Klein–Gordon levels of a spinless particle in the soft-core Coulomb potential, from both sides

In the continuum in three dimensions (ħ = c = 1, unit mass), (E − V)²ψ = (1 − ∇²)ψ with V = −0.4/√(r² + 0.25). Bound the lowest positive E for ℓ = 0, ℓ = 1 and ℓ = 2. Errors are relative to the binding energy 1 − E.

Bounds are rounded outwards (lower ones down, upper ones up). Errors come from the printed numbers.

In each sector, and for any φ(r), completing a square gives 1 − ∇² ≥ M = 1 + φ′ + (2ℓ + 2)φ/r − φ². A solution needs (E − V)² ≥ M somewhere, and V ≤ 0, so E ≥ inf L with L = V + √M. From above, a trial energy E < 1 is at or above the level once ⟨(E − V)²⟩ ≥ 1 + ⟨p²⟩ in some state, so any reduced radial function u gives E ≤ ⟨V⟩ + √(1 + ⟨p²⟩ − ⟨V²⟩ + ⟨V⟩²). From a simple start, and with coefficients from convex optimization, each step adds the term that does best and can be rounded and proved in interval arithmetic, with near ties going to the shorter formula. A few of the others, picked by rank, are compared with it, using unrounded and uncertified optima. The tables give L at a few radii, the lower bound's error, and the time to round and prove it. Errors are measured from the middle of a validated node count's interval.

Take ℓ = 0. As V ≥ −0.4/r, N = ½ + √(0.25 − 0.16) ≈ 0.800000 gives E ≥ N/√(N² + 0.16) ≥ 0.8944 (38%).
1. With φ = 0.396, M = 0.792/r + 0.843184 and L ≥ 0.9178, tightest at r ≈ 1.4 and ∞.
2. Adding e^(−2r) removes 73% of the error. That gain would be 89% as large with r/√(0.25 + r²) and 17% with r/(2 + r). With φ = 0.385 − 0.35e^(−2r), M = 0.77/r + 0.851775 − 0.7e^(−2r)/r + 0.9695e^(−2r) − 0.1225e^(−4r) and L ≥ 0.9221, tightest at r ≈ 2.7.
3. Adding r/(25 + r²) removes 53% of the error. That gain would be 98% as large with r e^(−0.2r) and 35% with r/(1 + r). With φ = 0.371 − 0.26e^(−2r) + 0.158r/(25 + r²), M = 0.742/r + 0.862359 + 0.474/(25 + r²) − 0.117236r/(25 + r²) − 0.340964r²/(25 + r²)² − 0.52e^(−2r)/r + 0.71292e^(−2r) + 0.08216r e^(−2r)/(25 + r²) − 0.0676e^(−4r) and L ≥ 0.92295, tightest at r ≈ 0.73 and 5.1.
4. Adding r/√(0.25 + r²) removes 74% of the error. That gain would be 55% as large with r e^(−5r) and 7.7% with e^(−0.2r). With φ = 0.17 − 0.17e^(−2r) + 0.128r/(25 + r²) + 0.2029r/√(0.25 + r²), φ′ + 2φ/r = 0.34/r + 0.34(r − 1)e^(−2r)/r + 0.128(75 + r²)/(25 + r²)² + 0.4058(3 + 8r²)/(1 + 4r²)^(3/2) and L ≥ 0.92352, tightest at r ≈ 0.73, 2.2 and 5.6.
A node count gives 0.9237188 < E < 0.9237189.
step | L(0.5) | L(1.6) | L(3.4) | L(6) | L(10) | error | time
1 | 0.9923 | 0.9182 | 0.9210 | 0.9211 | 0.9205 | 7.8% | 20 ms
2 | 0.9232 | 0.9252 | 0.9224 | 0.9236 | 0.9238 | 2.1% | 70 ms
3 | 0.92890 | 0.92381 | 0.92300 | 0.92299 | 0.92379 | 1.0% | 0.1 s
4 | 0.92534 | 0.92371 | 0.92361 | 0.92354 | 0.92411 | 0.26% | 0.2 s
u = r e^(−0.37r) has ⟨p²⟩ = 0.1369, ⟨V⟩ ≈ −0.137953 and ⟨V²⟩ ≈ 0.028263, so the root is about 1.061917 and E ≤ 0.92397 (0.33%). u = r^1.06 e^(−0.397r) has ⟨p²⟩ ≈ 0.14072232, ⟨V⟩ ≈ −0.14008856 and ⟨V²⟩ ≈ 0.02860945, so the root is about 1.06383160 and E ≤ 0.923744 (0.033%). The Schrödinger level, near 0.92965 with its rest mass, is too high by about 7.8%.

Take ℓ = 1. As V ≥ −0.4/r, N = ½ + √(2.25 − 0.16) ≈ 1.94568 gives E ≥ N/√(N² + 0.16) ≥ 0.97951 (0.79%).
1. With φ = 0.21, M = 0.84/r + 0.9559 and L ≥ 0.9777, tightest at r = ∞.
2. Adding r/(2 + r) removes 99% of the error. That gain would be 99.7% as large with r/(4 + r²). With φ = 0.227 − 0.02658r/(2 + r), M = 0.908/r + 0.948471 − 0.1329/(2 + r) + 0.01206732r/(2 + r) + 0.02658r/(2 + r)² − 0.0007064964r²/(2 + r)² and L ≥ 0.979659, tightest at r ≈ 3.4 and 13.
3. Adding r/(4 + r²) removes 56% of the error. That gain would be 85% as large with r e^(−2r). With φ = 0.216 − 0.01537r/(2 + r) + 0.01661r/(4 + r²), φ′ + 4φ/r = 0.864/r − 0.03074(5 + 2r)/(2 + r)² + 0.01661(20 + 3r²)/(4 + r²)² and L ≥ 0.9796652, tightest at r ≈ 22.
A node count gives 0.979670042 < E < 0.979670043.
step | L(3) | L(6.7) | L(11) | L(18) | L(30) | error | time
1 | 0.9802 | 0.9803 | 0.9797 | 0.9791 | 0.9786 | 9.7% | 40 ms
2 | 0.979666 | 0.979668 | 0.979660 | 0.979662 | 0.979672 | 0.054% | 90 ms
3 | 0.9796679 | 0.9796656 | 0.9796656 | 0.9796653 | 0.9796653 | 0.024% | 0.2 s
u = r² e^(−0.2r) has ⟨p²⟩ = 1/25 = 0.04, ⟨V⟩ ≈ −0.0398722 and ⟨V²⟩ ≈ 0.0021004, so the root is about 1.0195535 and E ≤ 0.979682 (0.059%). u = r^1.98 e^(−0.203r) has ⟨p²⟩ ≈ 0.042047130, ⟨V⟩ ≈ −0.040870982 and ⟨V²⟩ ≈ 0.002212790, so the root is about 1.020541414 and E ≤ 0.97967044 (0.0020%).

Take ℓ = 2. As V ≥ −0.4/r, N = ½ + √(6.25 − 0.16) ≈ 2.96779 gives E ≥ N/√(N² + 0.16) ≥ 0.9910390 (0.094%).
1. With φ = 0.1413, M = 0.8478/r + 0.98003431 and L ≥ 0.98996, tightest at r = ∞.
2. Adding r/(1 + r) removes over 99.99% of the error. That gain would be 99.9% as large with r/(1 + r²). With φ = 0.16458 − 0.0310736r/(1 + r), M = 0.98748/r + 0.9729134236 − 0.2175152/(1 + r) + 0.010228186176r/(1 + r) + 0.0310736r/(1 + r)² − 0.00096556861696r²/(1 + r)² and L ≥ 0.991047335, tightest at r ≈ 11 and 28.
A node count gives 0.9910474113 < E < 0.9910474114.
step | L(9) | L(16) | L(25) | L(36) | L(50) | error | time
1 | 0.99208 | 0.99139 | 0.99095 | 0.99068 | 0.99049 | 12% | 40 ms
2 | 0.991047465 | 0.991047367 | 0.991047338 | 0.991047349 | 0.991047405 | 0.00085% | 0.1 s
u = r³ e^(−0.13r) has ⟨p²⟩ = 0.0169, ⟨V⟩ ≈ −0.0173260 and ⟨V²⟩ ≈ 0.0003600, so the root is about 1.0083849 and E ≤ 0.991059 (0.13%). u = r^2.98 e^(−0.134r) has ⟨p²⟩ ≈ 0.0181979920, ⟨V⟩ ≈ −0.0179783742 and ⟨V²⟩ ≈ 0.0003881513, so the root is about 1.0090257988 and E ≤ 0.991047425 (0.00015%).

Without the node counts, the best bounds above put the steps from one of these levels to the next between 0.05592 and 0.05616, and between 0.0113768 and 0.0113823.